A sum of squares for spinless fermions on a graph of seven sites and eight bonds

The c are fermion operators, and n = c†c. There are N particles. Enclose the lowest eigenvalue E₀ of
  H = n₁n₂ − n₁n₃ + n₂n₄ − n₃n₅ − n₃n₆ − n₄n₇ − n₅n₇ − n₆n₇ − (c†₁c₂ + c†₁c₃ + c†₂c₄ + 3c†₃c₅ + 3c†₃c₆ + c†₄c₇ + 3c†₅c₇ + 3c†₆c₇ + h.c.); N = 4

The aim is to write the energy as a constant plus squares A†A, whose means cannot be negative. H is unchanged by complex conjugation and the site permutations (5 6) and (1 4)(3 7). Average the ground state over the group that these generate, and write ≃ between operators that then have equal means. Then H ≃ −4c†₁c₂ − 4c†₁c₃ − 24c†₃c₅ + 2n₁n₂ − 2n₁n₃ − 4n₃n₅. Take
  A₁ = c₁ − 4c₃ + 5c₅ + 5c₆ − 4c₇
    A₁†A₁ = n₁ + 16n₃ + 25n₅ + 25n₆ + 16n₇ − (4c†₁c₃ − 5c†₁c₅ − 5c†₁c₆ + 4c†₁c₇ + 20c†₃c₅ + 20c†₃c₆ − 16c†₃c₇ − 25c†₅c₆ + 20c†₅c₇ + 20c†₆c₇ + h.c.) ≃ n₁ + 32n₃ + 50n₅ − 8c†₁c₃ + 20c†₁c₅ − 8c†₁c₇ − 160c†₃c₅ + 32c†₃c₇ + 50c†₅c₆
  A₂ = 4n₁c†₃ + 3n₃c†₁
    A₂†A₂ = 16n₁ + 9n₃ − 25n₁n₃ − (12c†₁c₃ + h.c.) ≃ 16n₁ + 9n₃ − 24c†₁c₃ − 25n₁n₃
  A₃ = 2c†₁ + 8c†₃ − c†₄ + 5c†₅ + 5c†₆ + 2c†₇
    A₃†A₃ = 123 − 4n₁ − 64n₃ − n₄ − 25n₅ − 25n₆ − 4n₇ − (16c†₁c₃ − 2c†₁c₄ + 10c†₁c₅ + 10c†₁c₆ + 4c†₁c₇ − 8c†₃c₄ + 40c†₃c₅ + 40c†₃c₆ + 16c†₃c₇ − 5c†₄c₅ − 5c†₄c₆ − 2c†₄c₇ + 25c†₅c₆ + 10c†₅c₇ + 10c†₆c₇ + h.c.) ≃ 123 − 5n₁ − 68n₃ − 50n₅ − 28c†₁c₃ + 4c†₁c₄ − 20c†₁c₅ + 8c†₁c₇ − 200c†₃c₅ − 32c†₃c₇ − 50c†₅c₆
  A₄ = 6n₆ − 6n₇ − 7c†₆c₇ + 5c†₇c₆ (a G condition, as squares of one-body operators are called)
    A₄†A₄ = 61n₆ + 85n₇ − 146n₆n₇ − (72c†₆c₇ + h.c.) ≃ 85n₃ + 61n₅ − 144c†₃c₅ − 146n₃n₅
  (Σn − 4) ≃ −4 + 2n₁ + n₂ + 2n₃ + 2n₅, whose mean is 0
Let W = 2A₁†A₁ + 3A₂†A₂ + 2A₃†A₃ + A₄†A₄ − 20(Σn − 4), and compare it with the energy term by term:
operator | coefficient in W | in 36H
c†₁c₂ | 0 | −144
c†₁c₃ | 2·(−8) + 3·(−24) + 2·(−28) = −144 | −144
c†₃c₅ | 2·(−160) + 2·(−200) − 144 = −864 | −864
n₁n₂ | 0 | 72
n₁n₃ | 3·(−25) = −75 | −72
n₃n₅ | −146 | −144
n₁ | 2 + 3·16 + 2·(−5) − 20·2 = 0 | 0
c†₁c₅ | 2·20 + 2·(−20) = 0 | 0
c†₁c₇ | 2·(−8) + 2·8 = 0 | 0
n₃ | 2·32 + 3·9 + 2·(−68) + 85 − 20·2 = 0 | 0
c†₃c₇ | 2·32 + 2·(−32) = 0 | 0
n₅ | 2·50 + 2·(−50) + 61 − 20·2 = 21 | 0
c†₅c₆ | 2·50 + 2·(−50) = 0 | 0
c†₁c₄ | 2·4 = 8 | 0
n₂ | −20 | 0
1 | 2·123 − 20·(−4) = 326 | 0
So 36H ≃ W − 326 + 20n₂ − 21n₅ − 144c†₁c₂ − 8c†₁c₄ + 72n₁n₂ + 3n₁n₃ + 2n₃n₅. As ⟨W⟩ ≥ 0 and products of n's have means in [0, 1] and the other terms in [−½, ½], E₀ ≥ (−326 − 21 − 72 − 4)/36 = −47/4 = −11.75.

For an upper bound, fill the orthogonal orbitals (0, 0, 1, 0, 0, 2, 1), (0, 0, 1, 0, 3, −1, 1), (−1, 0, −2, 1, 0, 0, 2) and (1, 1, 0, 1, 0, 0, 0). Then γᵢⱼ = ⟨c†ᵢcⱼ⟩ is the sum of vᵢvⱼ/|v|² over the orbitals v, so γ₁₁ = γ₄₄ = 13/30, γ₂₂ = γ₁₂ = γ₂₄ = 1/3, γ₃₃ = γ₇₇ = 13/20, γ₅₅ = γ₆₆ = 3/4, γ₁₃ = γ₄₇ = 1/5, γ₃₅ = γ₃₆ = γ₅₇ = γ₆₇ = 1/4. By Wick's theorem, ⟨nᵢnⱼ⟩ = γᵢᵢγⱼⱼ − γᵢⱼ², so ⟨n₁n₂⟩ = ⟨n₂n₄⟩ = 1/30, ⟨n₁n₃⟩ = ⟨n₄n₇⟩ = 29/120, ⟨n₃n₅⟩ = ⟨n₃n₆⟩ = ⟨n₅n₇⟩ = ⟨n₆n₇⟩ = 17/40. This gives −4·(1/3) − 4·(1/5) − 24·(1/4) = −122/15 from the hopping and 2·(1/30) − 2·(29/120) − 4·(17/40) = −127/60 from the interaction. So ⟨H⟩ = −41/4 = −10.25.

Hence −11.75 ≤ E₀ ≤ −10.25, a gap of 18% of the energy that the trial state gains by hopping (8.133). Numerically (uncertified) E₀ ≈ −10.3302, so the lower bound has 95% of the slack. Of the unrounded lower bound's slack in the ground state, in shares rounded to add up, the squares in turn hold 3%, 9%, 1%, 5%, and the leftover terms 82%.